An organic radical with 22 nuclei, in a field

An electron spin 1/2 has H = 50 Sᶻ + Σ A S·I (model values, MHz) with 1 × ¹⁴N (I = 1, A = 20), 6 × ¹⁹F (I = 1/2, A = 15), 6 × ²H (I = 1, A = 2) and 9 × ¹⁹F (I = 1/2, A = −4). Bound the lowest energy E at M = Sᶻ + Σ Iᶻ = −9, 0 and 11.

Bounds are rounded outwards (lower ones down, upper ones up), and the pieces' minima and the coefficients in Hψ/ψ are rounded down. Gains and percentages come from the printed bounds.

A star of bonds has no sign problem, so by Perron–Frobenius each group's total spin K is maximal in the lowest state, K = (1, 3, 6, 9/2). Give each a piece A S·K + βSᶻ − μm, with m = Sᶻ + Kᶻ. These sum to H − μM if Σβ = 50 + 3μ, and then E ≥ μM + the sum of their minima. Their lower Breit–Rabi levels are −A/4 − μm − ½√(A²(K+½)² + 2Aβm + β²), or AK/2 ± β/2 − μm in the stretched states m = ±(K+½). With μ = 0, β = (32, 18, 0, 0) gives E ≥ −30.318 − 37.031 − 7.000 − 9.000 = −83.349 at every M.

Barta's bound is E ≥ min Hψ/ψ for any ψ > 0, with the off-diagonal elements made negative. View a group as 2K qubits with n up, and take ψ = Π zⁿ. To the diagonal energy, flip-flops add −Σ|A|z(2K − n)/2 with the electron up, and −Σ|A|n/(2z) with it down.

M = −9. The basis state Sᶻ = −1/2, Kᶻ = (1, 1, −6, −9/2) gives E ≤ −(50 + 20×1 + 15×1 − 2×6 + 4×9/2)/2 = −45.5. With μ = −3.7 the minima are:
  A = 20, β = 11.9, at m = 1/2: −5 + 1.85 − ½√(30² + 238 + 11.9²) ≥ −21.036
  A = 15, β = 29.7, at m = −1/2: −3.75 − 1.85 − ½√(52.5² − 445.5 + 29.7²) ≥ −33.853
  A = 2, β = 12.7, at m = −11/2: −0.5 − 20.35 − ½√(13² − 279.4 + 12.7²) ≥ −24.417
  A = −4, β = −15.4, at m = −4: 1 − 14.8 − ½√(20² − 492.8 + 15.4²) ≥ −19.808
So E ≥ −21.036 − 33.853 − 24.417 − 19.808 + 33.3 = −65.814. With z = (1.3, 1, 0.073, 0.12), Hψ/ψ is at least:
  electron up, Σn = 5: −78.536 + 23n₁ + 15n₂ + 1.073n₃ − 1.76n₄, least at (0, 0, 0, 5): −87.336
  electron down, Σn = 6: 4.5 − 17.693n₁ − 15n₂ − 14.699n₃ − 14.667n₄, least at (2, 4, 0, 0): −90.886
So E ≥ −90.886 by Barta. Diagonalizing 110 states certifies [−58.2333, −58.2332], with ⟨Kᶻ⟩ ≈ (0.54, 1.09, −5.90, −4.37).

M = 0. The basis state Sᶻ = −1/2, Kᶻ = (1, 3, 1, −9/2) gives E ≤ −(50 + 20×1 + 15×3 + 2×1 + 4×9/2)/2 = −67.5. With μ = −0.8 the minima are:
  A = 20, β = 26.6, at m = 1/2: −5 + 0.4 − ½√(30² + 532 + 26.6²) ≥ −27.728
  A = 15, β = 10, at m = 5/2: −3.75 + 2 − ½√(52.5² + 750 + 10²) ≥ −31.777
  A = 2, β = 17, at m = −1/2: −0.5 − 0.4 − ½√(13² − 34 + 17²) ≥ −11.196
  A = −4, β = −6, at m = −4: 1 − 3.2 − ½√(20² − 192 + 6²) ≥ −10.011
So E ≥ −27.728 − 31.777 − 11.196 − 10.011 = −80.712. With z = (1.4, 1.4, 1.4, 1), Hψ/ψ is at least:
  electron up, Σn = 14: −130.3 + 24n₁ + 18n₂ + 2.4n₃, least at (0, 0, 5, 9): −118.3
  electron down, Σn = 15: 4.5 − 17.143n₁ − 12.858n₂ − 1.715n₃, least at (2, 6, 7, 0): −118.939
So E ≥ −118.939 by Barta. Diagonalizing 392 states certifies [−72.534, −72.533], with ⟨Kᶻ⟩ ≈ (0.95, 2.85, 1.06, −4.40).

M = 11. The basis state Sᶻ = −1/2, Kᶻ = (1, 3, 6, 3/2) gives E ≤ −(50 + 20×1 + 15×3 + 2×6 − 4×3/2)/2 = −60.5. With μ = 2 the minima are:
  A = 20, β = 23, at m = 1/2: −5 − 1 − ½√(30² + 460 + 23²) ≥ −27.732
  A = 15, β = 6, at m = 5/2: −3.75 − 5 − ½√(52.5² + 450 + 6²) ≥ −37.221
  A = 2, β = −3, at m = 11/2: −0.5 − 11 − ½√(13² − 66 + 3²) ≥ −16.792
  A = −4, β = 30, at m = 2: 1 − 4 − ½√(20² − 480 + 30²) ≥ −17.318
So E ≥ −27.732 − 37.221 − 16.792 − 17.318 + 22 = −77.063. With z = (2.42, 3.56, 33.2, 18.1), Hψ/ψ is at least:
  electron up, Σn = 25: −937.3 + 34.2n₁ + 34.2n₂ + 34.2n₃ + 34.2n₄, least at (2, 6, 12, 5): −82.3
  electron down, Σn = 26: 4.5 − 14.133n₁ − 9.607n₂ − 1.031n₃ + 1.889n₄, least at (2, 6, 12, 6): −82.446
So E ≥ −82.446 by Barta. Diagonalizing 50 states certifies [−66.450, −66.449], with ⟨Kᶻ⟩ ≈ (0.96, 2.90, 5.98, 1.61).

Each bound's distance from the upper end of E's enclosure, relative to that end's gain below the basis state. The last two bounds optimize a log ψ that is quadratic in the n's:
M | gain | pieces | Barta | quadratic, lower | quadratic, upper
−9 | 12.7332 | 60% | 256% | −58.67 (3.4%) | −58.2279 (0.042%)
0 | 5.033 | 163% | 922% | −75.05 (50%) | −72.481 (1.0%)
11 | 5.949 | 178% | 269% | −67.82 (23%) | −66.426 (0.39%)